Spin conditions in density-matrix bounds: HPPPH, (7e, 7o)

The model geometry is planar C2v, with these bond lengths in Å: P1–P2, P2–P3 2.11; P1–H1, P3–H2 1.43. Angles: P3–P2–P1 98°, H1–P1–P2 93°. Dihedral: P3–P2–P1–H1 180°. H is the Coulomb Hamiltonian of 7 electrons in the 7 natural orbitals of a ²A₂ CASSCF/cc-pVDZ solution, with 20 inner orbitals (10 a₁, 1 a₂, 2 b₁, 7 b₂) kept full. This finite model is defined by its integrals in double precision, and its lower bounds say nothing about the continuum.

Orbitals (C2v labels; main atomic weights):
1 (a₁): σ(P–H); P1/P3 3p 49%, H 1s 45%
2 (b₂): σ(P–H); H 1s 51%, P1/P3 3p 47%
3 (b₁): π(P–P); P1/P3 3p 49%, P2 3p 50%
4 (a₂): nonbonding π; P1/P3 3p 99%
5 (b₁): π*(P–P); P1/P3 3p 50%, P2 3p 50%
6 (a₁): σ*(P–H); H 1s 50%, P1/P3 3p 37%
7 (b₂): σ*(P–H); P1/P3 3p 46%, H 1s 46%

The determinant Φ with occupations |2221000⟩ and unpaired spins up lies at −1023.3299 hartree. E is H's lowest doublet eigenvalue, in millihartree (mEh) from there, and −E will be called the correlation energy. How much does each way of imposing the spin tighten the lower bound, and can the bounds order the doublet and the quartet of this H?

Energy bounds are rounded outwards (lower ones down, upper ones up). The gaps and percentages that follow come from the printed numbers.

⟨H⟩ is linear in the one- and two-electron density matrices (the moments), so its minimum under conditions that every state obeys is a lower bound, here certified in interval arithmetic. The minimizing moments are called the optimum. With annihilators a, occupations n = a†a and their total N, ⟨B†B⟩ ≥ 0 for any linear combination B of monomials aa (D), a†a† (Q) or a†a (G). For aaa (T1) or a†aa (T2), the three-electron terms cancel in ⟨B†B + BB†⟩ ≥ 0. T2′ is ⟨B†B + CC†⟩ ≥ 0, where C is of type a†aa and B adds single annihilators to it.

Full CI (196 ²A₂ functions) gives a state Ψ with the leading weights |2221000⟩ 0.857, |2211100⟩ 0.082, |2201200⟩ 0.036, |1121011⟩ 0.0097, |2021020⟩ 0.0030, |0221020⟩ 0.0026 and occupations 1.977, 1.975, 1.841, 1.000, 0.159, 0.025, 0.023. Ψ proves E ≤ −70.743 and is numerically exact, so a lower bound's gap to that is its own slack. The lowest quartet (⁴A₂, led by |2211100⟩ 0.974, |1111111⟩ 0.011) is at most 29.793 and the lowest sextet (⁶B₁, led by |2111110⟩ 0.629, |1211101⟩ 0.358) is at most 508.7.

With only ⟨X(N − 7)⟩ = 0, for X = 1 or a†a, every spin is admitted. ⟨X(S_z − 1/2)⟩ = 0 admits every S ≥ 1/2. ⟨S²⟩ = 3/4 can also be put on spin-averaged moments. One can also fix ⟨S²⟩ together with any S_z of the doublet. In the top component, S_z = 1/2, which is Ψ's and has 4 ↑ and 3 ↓ electrons, ⟨S₋S₊⟩ = 3/4 − 1/2×3/2 = 0, so ⟨XS₊⟩ = 0 as well.

Lower bounds on E, with gaps over the correlation energy (– was not run):
imposed | moments | DQG | DQG+T1 | DQG+T1+T2′ | seconds | ⟨S²⟩ at DQG
no spin | 197 | −77.58 (9.7%) | −71.443 (0.99%) | −70.819 (0.11%) | 0.1/0.3/1 | 0.53
S², averaged | 197 | −76.45 (8.1%) | −71.380 (0.90%) | −70.818 (0.11%) | 0.1/0.2/0.8 | 0.75
S_z = 1/2 alone | 483 | −73.28 (3.6%) | −71.041 (0.42%) | – | 0.3/0.6 | 0.75
S², S_z = 1/2, S₊ | 483 | −73.24 (3.5%) | −71.036 (0.41%) | −70.764 (0.030%) | 0.2/0.5/3.3 | 0.75

The top component closes 56% of the averaged DQG gap.

With S_z = 1/2 alone, the DQG optimum breaks ⟨XS₊⟩ = 0 for X = a†₄↓a₄↑.
term of XS₊ | Ψ | that optimum
a†₁↑a†₄↓a₄↑a₁↓ | 0.000 | −0.001
a†₂↑a†₄↓a₄↑a₂↓ | 0.000 | 0.001
a†₃↑a†₄↓a₄↑a₃↓ | −0.028 | −0.027
n₄↓ − n₄↑n₄↓ | 0.057 | 0.059
a†₄↓a†₅↑a₅↓a₄↑ | −0.028 | −0.027
a†₄↓a†₆↑a₆↓a₄↑ | 0.000 | 0.001
a†₄↓a†₇↑a₇↓a₄↑ | 0.000 | −0.001
sum | 0.001 (0 before rounding) | 0.005

Even in the top component, the DQG optimum violates T1, for example on orbitals 1, 2 [σ(P–H)] and 7 [σ*(P–H)]. For B = a₇↑a₂↑a₁↑ (braces are anticommutators), {B†, B} = n₁↑n₂↑n₇↑ + (1−n₁↑)(1−n₂↑)(1−n₇↑) = 1 − n₁↑ − n₂↑ − n₇↑ + n₁↑n₂↑ + n₁↑n₇↑ + n₂↑n₇↑ has the mean 0.0005 in Ψ, but −0.0015 in that optimum. Alone, this inequality gives E ≥ −73.22, closing 0.8% of the gap.

There too, the DQG optimum violates T2, for example on orbitals 3 [π(P–P)], 5 [π*(P–P)] and 7 [σ*(P–H)]. Take B₁ = a†₇↓a₃↓a₃↑ and B₂ = a†₇↓a₅↑a₃↓.
rounded mean of | Ψ | DQG
{B₁†, B₁} = n₃↑n₃↓(1−n₇↓) + (1−n₃↑)(1−n₃↓)n₇↓ = n₇↓ + n₃↑n₃↓ − n₃↑n₇↓ − n₃↓n₇↓ | 0.8686 | 0.8712
{B₂†, B₂} = n₃↓n₅↑(1−n₇↓) + (1−n₃↓)(1−n₅↑)n₇↓ | 0.0143 | 0.0124
{B₁†, B₂} = −[n₃↓(1−n₇↓) − (1−n₃↓)n₇↓]a†₃↑a₅↑ = −(n₃↓ − n₇↓)a†₃↑a₅↑ | 0.1097 | 0.1110
In the last column the cross term's size exceeds the Cauchy–Schwarz limit √(0.8712×0.0124) = 0.1039. For B = B₁ − 7B₂, ⟨B†B + BB†⟩ = 0.8712 + 49×0.0124 − 14×0.1110 = −0.0752, against 0.0335 in Ψ. Alone, this 2×2 block gains next to nothing.

With averaged moments, the DQG optimum violates T1, for example on orbitals 3 [π(P–P)], 4 [nonbonding π] and 5 [π*(P–P)]. For B = a₅↑a₄↑a₃↑, {B†, B} = n₃↑n₄↑n₅↑ + (1−n₃↑)(1−n₄↑)(1−n₅↑) = 1 − n₃↑ − n₄↑ − n₅↑ + n₃↑n₄↑ + n₃↑n₅↑ + n₄↑n₅↑ has the rounded mean 0.000 in the averaged Ψ, but −0.009 in that optimum.

The quartet is bounded with averaged moments and ⟨S²⟩ = 15/4. With the top component's bounds and the two trial energies, that encloses its height above the doublet.
conditions | quartet ≥ | at least | at most
DQG | 22.26 | 22.26 − (−70.743) = 93.003 | 29.793 − (−73.24) = 103.033
DQG+T1 | 29.511 | 29.511 − (−70.743) = 100.254 | 29.793 − (−71.036) = 100.829
DQG+T1+T2′ | 29.719 | 29.719 − (−70.743) = 100.462 | 29.793 − (−70.764) = 100.557
DQG proves that the doublet is the lower of the two in these orbitals, and the last rung pins the splitting to a width of 0.095, or 0.094% of the trial energies' difference.